Both bounds from the moments of r₁₂: masses 5 and 1 with the repulsion e^(−r/2)/(2r)

In the 3D continuum, two particles around a fixed centre have, in scaled units,
H = p₁²/10 + p₂²/2 − 1/r₁ − 1/r₂ + V, with V = e^(−r₁₂/2)/(2r₁₂).
Bound the lowest energy E.

Final and intermediate bounds are rounded outwards (lower ones down, upper ones up), with their terms rounded in the safe direction and Δ down. Gaps come from the printed bounds.

1. The bare state. Without V the ground state is φ = exp(−5r₁ − r₂), at −3, and the next level is 3/8 higher. That alone gives E ≥ −3. Convolving the two clouds gives u = r₁₂ the density −(625u/1728 − 625u²/144)e^(−2u) + (625u/1728 + 125u²/144)e^(−10u), so
⟨u⟩ = 3323/2160, ⟨u²⟩ = 3.12, ⟨u³⟩ = 28321/3600, ⟨u⁴⟩ = 23.736;
⟨ue^(u/2)⟩ ≈ 4.93118, ⟨u²e^(u/2)⟩ ≈ 13.2893, ⟨u³e^(u/2)⟩ ≈ 44.5819, ⟨u⁴e^(u/2)⟩ ≈ 179.089, ⟨u⁵e^(u/2)⟩ ≈ 838.287;
⟨e^(−u/2)/u⟩ = 2350/3969, ⟨e^(−u/2)⟩ = 13960/27783, ⟨ue^(−u/2)⟩ ≈ 0.621424, ⟨u²e^(−u/2)⟩ ≈ 1.01145, ⟨u³e^(−u/2)⟩ ≈ 2.04459.

2. Lower bounds. For any f(u), write ⟨f⟩φ as fφ plus a part orthogonal to φ. A state's overlap with the first is limited by its ⟨V⟩, and with the second by its excitation energy, through Cauchy–Schwarz. So E ≥ −3 + Δ whenever 0 < Δ < 3/8 and ⟨f⟩²/Δ ≥ ⟨f²/V⟩ + Var f/(3/8 − Δ).
f = 1 is Bazley's choice: ⟨1/V⟩ ≤ 9.8624 allows Δ = 0.1013, so E ≥ −2.8987.
f = 1 − 0.22u: f² = 1 − 0.44u + 0.0484u², ⟨f⟩ ≥ 0.66154, ⟨f²/V⟩ ≤ 2.4834 and Var f ≤ 0.03646. As 0.66154²/0.1647 ≥ 2.4834 + 0.03646/(3/8 − 0.1647), E ≥ −2.8353.
f = 1 − 0.38u + 0.035u²: f² = 1 − 0.76u + 0.2144u² − 0.0266u³ + 0.001225u⁴, ⟨f⟩ ≥ 0.52459, ⟨f²/V⟩ ≤ 1.3057 and Var f ≤ 0.04434. As 0.52459²/0.1795 ≥ 1.3057 + 0.04434/(3/8 − 0.1795), E ≥ −2.8205.

3. Upper bounds. The trial state g(u)φ lies ⟨0.6g′² + Vg²⟩/⟨g²⟩ above −3.
g = 1: E ≤ −3 + 0.29605 ≤ −2.7039.
g = 1 + 0.6u: g² = 1 + 1.2u + 0.36u² and g′² = 0.36, so E ≤ −3 + (0.216 + 0.70938)/3.9693 ≤ −2.7668.
g = 1 + 0.3u + 0.08u²: g² = 1 + 0.6u + 0.25u² + 0.048u³ + 0.0064u⁴ and g′² = 0.09 + 0.096u + 0.0256u², so E ≤ −3 + (0.1906 + 0.55528)/3.2325 ≤ −2.7692.

Result: −2.8205 ≤ E ≤ −2.7692. Relative to the trial energy's rise above step 1, 0.2308, the gaps are 56.1% (constant f), 28.6% (linear f) and 22.2% (quadratic f).

Second case. Two particles around a fixed centre have, in scaled units,
H = p₁²/10 + p₂²/2 − 1/r₁ − 1/r₂ + V, with V = e^(−r₁₂/2)/(3r₁₂).

1. The bare state. Without V the ground state is φ = exp(−5r₁ − r₂), at −3, and the next level is 3/8 higher. That alone gives E ≥ −3. Convolving the two clouds gives u = r₁₂ the density −(625u/1728 − 625u²/144)e^(−2u) + (625u/1728 + 125u²/144)e^(−10u), so
⟨u⟩ = 3323/2160, ⟨u²⟩ = 3.12, ⟨u³⟩ = 28321/3600, ⟨u⁴⟩ = 23.736;
⟨ue^(u/2)⟩ ≈ 4.931181, ⟨u²e^(u/2)⟩ ≈ 13.28929, ⟨u³e^(u/2)⟩ ≈ 44.58187, ⟨u⁴e^(u/2)⟩ ≈ 179.0887, ⟨u⁵e^(u/2)⟩ ≈ 838.2869;
⟨e^(−u/2)/u⟩ = 2350/3969, ⟨e^(−u/2)⟩ = 13960/27783, ⟨ue^(−u/2)⟩ ≈ 0.6214237, ⟨u²e^(−u/2)⟩ ≈ 1.011453, ⟨u³e^(−u/2)⟩ ≈ 2.044590.

2. Lower bounds. Now E ≥ −3 + Δ whenever 0 < Δ < 3/8 and ⟨f⟩²/Δ ≥ ⟨f²/V⟩ + Var f/(3/8 − Δ).
f = 1 is Bazley's choice: ⟨1/V⟩ ≤ 14.794 allows Δ = 0.0675, so E ≥ −2.9325.
f = 1 − 0.23u: f² = 1 − 0.46u + 0.0529u², ⟨f⟩ ≥ 0.64616, ⟨f²/V⟩ ≤ 3.5295 and Var f ≤ 0.03985. As 0.64616²/0.1134 ≥ 3.5295 + 0.03985/(3/8 − 0.1134), E ≥ −2.8866.
f = 1 − 0.41u + 0.04u²: f² = 1 − 0.82u + 0.2481u² − 0.0328u³ + 0.0016u⁴, ⟨f⟩ ≥ 0.49404, ⟨f²/V⟩ ≤ 1.6857 and Var f ≤ 0.04843. As 0.49404²/0.1296 ≥ 1.6857 + 0.04843/(3/8 − 0.1296), E ≥ −2.8704.

3. Upper bounds. The trial state g(u)φ lies ⟨0.6g′² + Vg²⟩/⟨g²⟩ above −3.
g = 1: E ≤ −3 + 0.19737 ≤ −2.8026.
g = 1 + 0.3u: g² = 1 + 0.6u + 0.09u² and g′² = 0.09, so E ≤ −3 + (0.054 + 0.31650)/2.2038 ≤ −2.8318.
g = 1 + 0.24u + 0.03u²: g² = 1 + 0.48u + 0.1176u² + 0.0144u³ + 0.0009u⁴ and g′² = 0.0576 + 0.0288u + 0.0036u², so E ≤ −3 + (0.06789 + 0.30759)/2.2400 ≤ −2.8323.

Result: −2.8704 ≤ E ≤ −2.8323. Relative to the trial energy's rise above step 1, 0.1677, the gaps are 59.7% (constant f), 32.4% (linear f) and 22.7% (quadratic f).

Third case. Two particles around a fixed centre have, in scaled units,
H = p₁²/10 + p₂²/2 − 1/r₁ − 1/r₂ + V, with V = e^(−r₁₂/2)/(4r₁₂).

1. The bare state. Without V the ground state is φ = exp(−5r₁ − r₂), at −3, and the next level is 3/8 higher. That alone gives E ≥ −3. Convolving the two clouds gives u = r₁₂ the density −(625u/1728 − 625u²/144)e^(−2u) + (625u/1728 + 125u²/144)e^(−10u), so
⟨u⟩ = 3323/2160, ⟨u²⟩ = 3.12, ⟨u³⟩ = 28321/3600, ⟨u⁴⟩ = 23.736;
⟨ue^(u/2)⟩ ≈ 4.93118, ⟨u²e^(u/2)⟩ ≈ 13.2893, ⟨u³e^(u/2)⟩ ≈ 44.5819, ⟨u⁴e^(u/2)⟩ ≈ 179.089, ⟨u⁵e^(u/2)⟩ ≈ 838.287;
⟨e^(−u/2)/u⟩ = 2350/3969, ⟨e^(−u/2)⟩ = 13960/27783, ⟨ue^(−u/2)⟩ ≈ 0.621424, ⟨u²e^(−u/2)⟩ ≈ 1.01145, ⟨u³e^(−u/2)⟩ ≈ 2.04459.

2. Lower bounds. Now E ≥ −3 + Δ whenever 0 < Δ < 3/8 and ⟨f⟩²/Δ ≥ ⟨f²/V⟩ + Var f/(3/8 − Δ).
f = 1 is Bazley's choice: ⟨1/V⟩ ≤ 19.725 allows Δ = 0.05069, so E ≥ −2.94931.
f = 1 − 0.23u: f² = 1 − 0.46u + 0.0529u², ⟨f⟩ ≥ 0.64616, ⟨f²/V⟩ ≤ 4.7060 and Var f ≤ 0.03985. As 0.64616²/0.08619 ≥ 4.7060 + 0.03985/(3/8 − 0.08619), E ≥ −2.91381.
f = 1 − 0.43u + 0.044u²: f² = 1 − 0.86u + 0.2729u² − 0.03784u³ + 0.001936u⁴, ⟨f⟩ ≥ 0.47575, ⟨f²/V⟩ ≤ 2.0600 and Var f ≤ 0.05033. As 0.47575²/0.10088 ≥ 2.0600 + 0.05033/(3/8 − 0.10088), E ≥ −2.89912.

3. Upper bounds. The trial state g(u)φ lies ⟨0.6g′² + Vg²⟩/⟨g²⟩ above −3.
g = 1: E ≤ −3 + 0.14803 = −2.85197.
g = 1 + 0.22u: g² = 1 + 0.44u + 0.0484u² and g′² = 0.0484, so E ≤ −3 + (0.02904 + 0.21082)/1.8279 ≤ −2.86877.
A quadratic term would gain less than 0.0003 (uncertified).

Result: −2.89912 ≤ E ≤ −2.86877. Relative to the trial energy's rise above step 1, 0.13123, the gaps are 61.4% (constant f), 34.3% (linear f) and 23.1% (quadratic f).